Ground-state bootstrap of two coupled Kerr oscillators with one-photon driving

Bosonic modes a and b have, with no cut-off on the number of quanta,
  H = a†²a² + 2a†a + 0.5(a† + a) + 0.5b†²b² − 0.25(b† + b) − 0.25(a†b† + ab).
Bound its lowest eigenvalue E₀ on both sides.

Bounds, including derived ones, are rounded outwards (lower ones down, upper ones up). Widths and growth factors come from the printed numbers, and keep two significant digits.

Means are taken in a ground state, averaged over complex conjugation, so they are real. The equations of motion are
  [a, H] = 2a†a² + 2a − 0.25b† + 0.5
  [b, H] = b†b² − 0.25a† − 0.25
Stationarity, ⟨[O, H]⟩ = 0, gives
  O = a: 2⟨a†a²⟩ + 2⟨a⟩ − 0.25⟨b⟩ + 0.5 = 0
  O = b: ⟨b†b²⟩ − 0.25⟨a⟩ − 0.25 = 0
  O = a²: 4⟨a†a³⟩ + 6⟨a²⟩ − 0.5⟨b†a⟩ + ⟨a⟩ = 0
  O = a†b: −2⟨a†b†a²⟩ + ⟨b†²ab⟩ − 0.25⟨a²⟩ − 2⟨b†a⟩ + 0.25⟨b²⟩ − 0.25⟨a⟩ − 0.5⟨b⟩ = 0
  O = ab: 2⟨a†a²b⟩ + ⟨b†ab²⟩ − 0.25⟨a†a⟩ + 2⟨ab⟩ − 0.25⟨b†b⟩ − 0.25⟨a⟩ + 0.5⟨b⟩ − 0.25 = 0
No operator lowers the ground energy, so ⟨O†[H, O]⟩ ≥ 0:
  O = a: −2⟨a†²a²⟩ − 2⟨a†a⟩ + 0.25⟨ab⟩ − 0.5⟨a⟩ ≥ 0
  O = a†: 2⟨a†²a²⟩ + 6⟨a†a⟩ − 0.25⟨ab⟩ + 0.5⟨a⟩ + 2 ≥ 0
  O = b: −⟨b†²b²⟩ + 0.25⟨ab⟩ + 0.25⟨b⟩ ≥ 0
  O = b†: ⟨b†²b²⟩ − 0.25⟨ab⟩ + 2⟨b†b⟩ − 0.25⟨b⟩ ≥ 0
  O = a†a: 0.25⟨ab⟩ − 0.5⟨a⟩ ≥ 0
  O = a†b: 2⟨a†²b†a²b⟩ − ⟨a†b†²ab²⟩ + 0.25⟨a†a²b⟩ + 6⟨a†b†ab⟩ − 0.25⟨b†ab²⟩ − ⟨b†²b²⟩ + 0.25⟨a†ab⟩ + 0.5⟨b†ab⟩ + 0.5⟨ab⟩ + 2⟨b†b⟩ + 0.25⟨b⟩ ≥ 0

For a short certificate, H equals −0.393 + v†Gv, where the positive pivots of G's Gaussian elimination show that it is a sum of squares:
  v = (b², a², b†b, b, a, b†, a†, 1), G = [0.3274, 0, 0, −0.1271, 0, 0, 0, 0.0249; 0, 1, 0, 0, 0, 0, 0, −0.0158; 0, 0, 0.1726, 0.158, 0.0284, −0.0309, −0.0284, −0.199; −0.1271, 0, 0.158, 0.19564, −0.0028, −0.0249, −0.02642, −0.2001; 0, 0, 0.0284, −0.0028, 1.994887, −0.22358, 0.0158, 0.462; 0, 0, −0.0309, −0.0249, −0.22358, 0.02976, 0.0028, −0.019; 0, 0, −0.0284, −0.02642, 0.0158, 0.0028, 0.005113, 0.038; 0.0249, −0.0158, −0.199, −0.2001, 0.462, −0.019, 0.038, 0.358127], pivots ≈ 0.33, 1.0, 0.17, 0.0017, 1.5, 2.0×10⁻⁴, 2.2×10⁻⁴, 0.0025
So E₀ ≥ −0.393.

By themselves, squares O†O with O above degree 2 add nothing, since their leading terms can't cancel. They count in the rows that impose both ⟨O†O⟩ ≥ 0 and ⟨O†[H, O]⟩ ≥ 0. The table has the least and greatest ⟨H⟩ that the constraints allow, for all O up to a degree, from exactly checked semidefinite duals. The width between them is relative to 0.0869, the best upper bound's gain over the best coherent state, whose energy is about −0.2956.

constraints | free moments | lower | upper | width | seconds
squares only | 37 | −0.382568 | none | — | 0.04
both, degree 2 | 51 | −0.382568 | −0.3336 | 0.56 | 0.1
both, degree 3 | 120 | −0.3825121354 | −0.38251202 | 1.3×10⁻⁶ | 2

A trial state with 30 oscillator states a mode gives E₀ ≤ −0.3825121344. With constraints left out at degree 3, and a looser tolerance that alone can cost up to 9×10⁻¹⁰, each bound's distance from the opposite end of the best interval, [−0.3825121354, −0.3825121344], grows by the factor in brackets:

restriction | lower | upper
O above degree 2 only annihilates | −0.382527 (×15000) | −0.38200 (×4400)
O above degree 2 has at most one creation operator | −0.38251306 (×930) | −0.382422 (×780)
no O above degree 2 mixes modes | −0.382524 (×12000) | −0.38221 (×2600)
⟨O†[H, O]⟩ ≥ 0 only to degree 2, stationarity kept | −0.3825121371 (×2.7) | −0.382437 (×650)
⟨O†O⟩ only to degree 2 | −0.382541 (×29000) | −0.38232 (×1700)

With ⟨H⟩ at most the trial state's energy, the constraints bound other means, beside uncertified values.

mean of | certified at degree 3 | an optimum with squares only
a†a | [0.03454, 0.03455] | 0.035
b†b | [0.64942, 0.64943] | 0.65
a†²a² | [0.0008246, 0.0008251] | 0.00079
a† + a | [−0.32306, −0.32305] | −0.32
a†² + a² | [0.03069, 0.03070] | 0.031
a†b + b†a | [−0.27144, −0.27143] | −0.27
a†b† + ab | [−0.01951, −0.01950] | −0.019
a†b†ab | [0.01645, 0.01646] | 0.017

The best coherent state, rounded to a = −0.2 and b = 0.6, gives E₀ ≤ −0.2936. On the Fock states |0, 0⟩, |0, 1⟩, |0, 2⟩, |1, 0⟩, |1, 1⟩,
  H = [0, −0.25, 0, 0.5, −0.25; −0.25, 0, −0.25√2, 0, 0.5; 0, −0.25√2, 1, 0, 0; 0.5, 0, 0, 2, −0.25; −0.25, 0.5, 0, −0.25, 2],
and the vector (0.83, 1, 0.26, −0.19, −0.14) gives E₀ ≤ −0.371. The ratio ⟨a†²a²⟩/⟨a†a⟩² is in [0.6907, 0.6917], so the number distribution is narrower than Poisson's. The variance of a + a† is in [0.9954, 0.9955], below the vacuum's 1. The covariance of a†a and b†b is negative, in [−0.005988, −0.005970].